Delsarte–Yudin bounds for 47 particles on the sphere S³ with the Riesz repulsion 1/r⁴

N = 47 classical particles lie on the unit sphere in ℝ⁴, and r is the chord between two. The energy E sums 1/r⁴ over all 1081 pairs, and E₀ is its minimum.

Bounds are rounded outwards (lower ones down, upper ones up). Gaps come from the printed bounds, and shares of the gap are rounded so that they add up.

With t = x·y = 1 − r²/2, a pair has f(t) = 1/(2 − 2t)². The zonal polynomials of S³ are P₁ = t, P₂ = (4t² − 1)/3, P₃ = 2t³ − t, P₄ = (16t⁴ − 12t² + 1)/5, P₅ = (16t⁵ − 16t³ + 3t)/3, P₆ = (64t⁶ − 80t⁴ + 24t² − 1)/7, … By the addition theorem, each structure factor S_k = 1 + (2/47) Σ_pairs P_k(t) is a sum of squares. For h = Σ c_k P_k,
E = 1104.5 c₀ − 23.5 h(1) + Σ_pairs (f − h) + 23.5 Σ_(k≥1) c_k S_k,
so E₀ ≥ 1104.5 c₀ − 23.5 h(1) if h ≤ f and c₁, c₂, … ≥ 0.

Where should h touch f? The uniform moments are ⟨t^j⟩ = 0, 1/4, 0, 1/8, 0, 5/64, 0, 7/128, … If S₁ to S_m vanished, a particle's 46 partners would have Σ t^j = 47⟨t^j⟩ − 1 = −1, 43/4, −1, 39/8, −1, 171/64, −1, 201/128, … up to j = m. Rule m, the Gauss or Radau quadrature for these sums, puts w partners at each root t of a polynomial. As f's derivatives are nonnegative, its Hermite interpolant there is an h ≤ f. Each has c_k ≥ 0, and proves E₀ ≥ 23.5 Σ w f. The last column is the rule's own 1 + Σ w P_(m+1)(t), which no real configuration can make negative. All entries are calculated from the unrounded t and w.
m | polynomial | t (w) | f(t) | lower bound | S_(m+1)
1 | 46t + 1 | −0.022 (46) | 0.2395 | 258 | −14
2 | (t + 1)(60t − 13) | −1 (9.01), 0.217 (36.99) | 0.06250, 0.4074 | 367 | −15
3 | 56t² + 4t − 13 | −0.519 (22.33), 0.447 (23.67) | 0.1084, 0.8187 | 512 | −7.4
4 | (t + 1)(78t² − 18t − 13) | −1 (3.11), −0.309 (24.78), 0.540 (18.1) | 0.06250, 0.1459, 1.180 | 591 | −7.2
5 | 66t³ + 12t² − 29t − 2 | −0.728 (10.59), −0.068 (22.06), 0.614 (13.36) | 0.08371, 0.2193, 1.679 | 661.3 | −3.5
6 | (t + 1)(432t³ − 42t² − 162t + 7) | −1 (1.31), −0.588 (13.49), 0.043 (19.69), 0.642 (11.51) | 0.06250, 0.09917, 0.2729, 1.951 | 687.4 | −1.9
7 | 272t⁴ + 160t³ − 144t² − 60t + 7 | −0.866 (4.03), −0.471 (13.36), 0.097 (17.77), 0.651 (10.84) | 0.07182, 0.1156, 0.3066, 2.057 | 694.9 | 2.5
At m = 8, the rule has a root outside (−1, 1). Rule 7 has S₉ = 5.7, S₁₀ = −1.1, S₁₁ = −1.8, S₁₂ = 1.8, S₁₃ = 0.66.

For an explicit h of degree 5, round the nodes to −0.7, −0.7, −0.1, −0.1, 0.6, 0.6 (doubled where h is tangent). Calculated unrounded and shown to 4 decimals, f's divided differences are
order 0: 0.0865, 0.0865, 0.2066, 0.2066, 1.5625, 1.5625
order 1: 0.1018, 0.2002, 0.3757, 1.937, 7.8125
order 2: 0.164, 0.2925, 2.2305, 8.3936
order 3: 0.2141, 1.4908, 8.8045
order 4: 0.9821, 5.6259
order 5: 3.5722
h = 0.0865 + 0.1018(t + 0.7) + 0.164(t + 0.7)² + 0.2141(t + 0.7)²(t + 0.1) + 0.9821(t + 0.7)²(t + 0.1)² + 3.5722(t + 0.7)²(t + 0.1)²(t − 0.6)
= 0.2429 + 0.3537t − 0.0205t² + 1.1424t³ + 4.5543t⁴ + 3.5722t⁵
= 0.8071 + 2.0412 P₁ + 2.5464 P₂ + 2.3573 P₃ + 1.4232 P₄ + 0.6698 P₅.
Here f − h = (t + 0.7)²(t + 0.1)²(t − 0.6)² f⁽⁶⁾(ξ)/720 ≥ 0, h(1) = 9.845 and E₀ ≥ 660.

Rule 7 violates S₁₀ ≥ 0. Linear programs go further, with h ≤ f proved in interval arithmetic.
degree | k > 7 held at S_k ≈ 0 | nearest shells t (w) with w ≥ 0.01, uncertified | lower bound | next S_k ≤ −0.002 (k ≤ 24) | seconds
10 | 10 | −0.456 (13.03), 0.101 (17.57), 0.652 (10.81) | 695.2 | S₁₁ = −2.7 | 0.08
11 | 10, 11 | −0.272 (7.57), 0.126 (15.76), 0.654 (10.64) | 696.4 | S₁₂ = −1.2 | 0.08
12 | 10, 11, 12 | −0.166 (7.49), 0.147 (13.97), 0.655 (10.56) | 696.9 | S₁₃ = −0.52 | 0.08
13 | 10, 11, 12, 13 | −0.128 (7.71), 0.155 (13.12), 0.655 (10.53) | 697.0 | S₁₆ = −0.27 | 0.08
24 | 10, 11, 12, 13, 16, 19, 20 | −0.123 (7.68), 0.156 (13.04), 0.655 (10.53) | 697.0 | – | 0.1

The best of 1000 numerical descents has, numerically, 11 kinds of site, with t from −1 to 0.735. Its verified energy gives 697.0 ≤ E₀ ≤ 707.8. Relative to the upper bound, the gap is 64% at degree 1, 48% at 2, 28% at 3, 17% at 4, 6.6% at 5, 2.9% at 6, 1.8% at 7, 1.8% at 10, 1.6% at 11, 1.5% at 12, 1.5% at 13 and 1.5% at 24.

Of the remaining gap of 10.8, Σ (f − h) supplies 57.4% (all shares are uncertified, and from unrounded values). Here the trial's pairs are assigned to the relaxed optimum's nearest shell in t:
r | partners, relaxed | partners, trial | share of gap
0.831 | 10.5 | 11.06 | 53.4%
1.299 | 13.0 | 10.89 | 3.7%
1.499 | 7.68 | 10.47 | 0.3%
1.735 | 8.48 | 4.09 | under 0.1%
1.786 | 2.65 | 6.77 | under 0.1%
1.904 | 2.30 | 1.36 | under 0.1%
1.970 | 1.31 | 0.89 | under 0.1%
2.000 | 0.020 | 0.47 | under 0.1%
The S_k supply 42.6%, with 12.9% from those that the next table leaves out. Forbidding P_k at degree 24 adds the last column to the relative gap. A 0 means zero within the solvers' tolerance.
k | c_k | relaxed S_k | trial S_k | share of gap | loss
1 | 2.54 | 0 | 9.3×10⁻⁶ | under 0.1% | 83%
2 | 3.49 | 0 | 0.0010 | 0.8% | 57%
4 | 2.77 | 0 | 0.013 | 8.2% | 23%
5 | 1.74 | 0 | 0.0022 | 0.9% | 13%
6 | 0.806 | 0 | 0.016 | 2.9% | 4.3%
7 | 0.222 | 0 | 0.15 | 7.5% | 0.89%
8 | 0 | 3.3 | 4.1 | 0% | 0
9 | 0 | 3.6 | 1.4 | 0% | 0
10 | 0.0543 | 0 | 0.78 | 9.4% | 0.11%

No slack term can exceed the gap, so a ground state has every r ≥ 0.47 (by interval bounds on the last f − h; the trial's least is 0.727) and S₁ ≤ 10.8/(23.5c₁) ≤ 0.19, or |Σx| ≤ 3.0.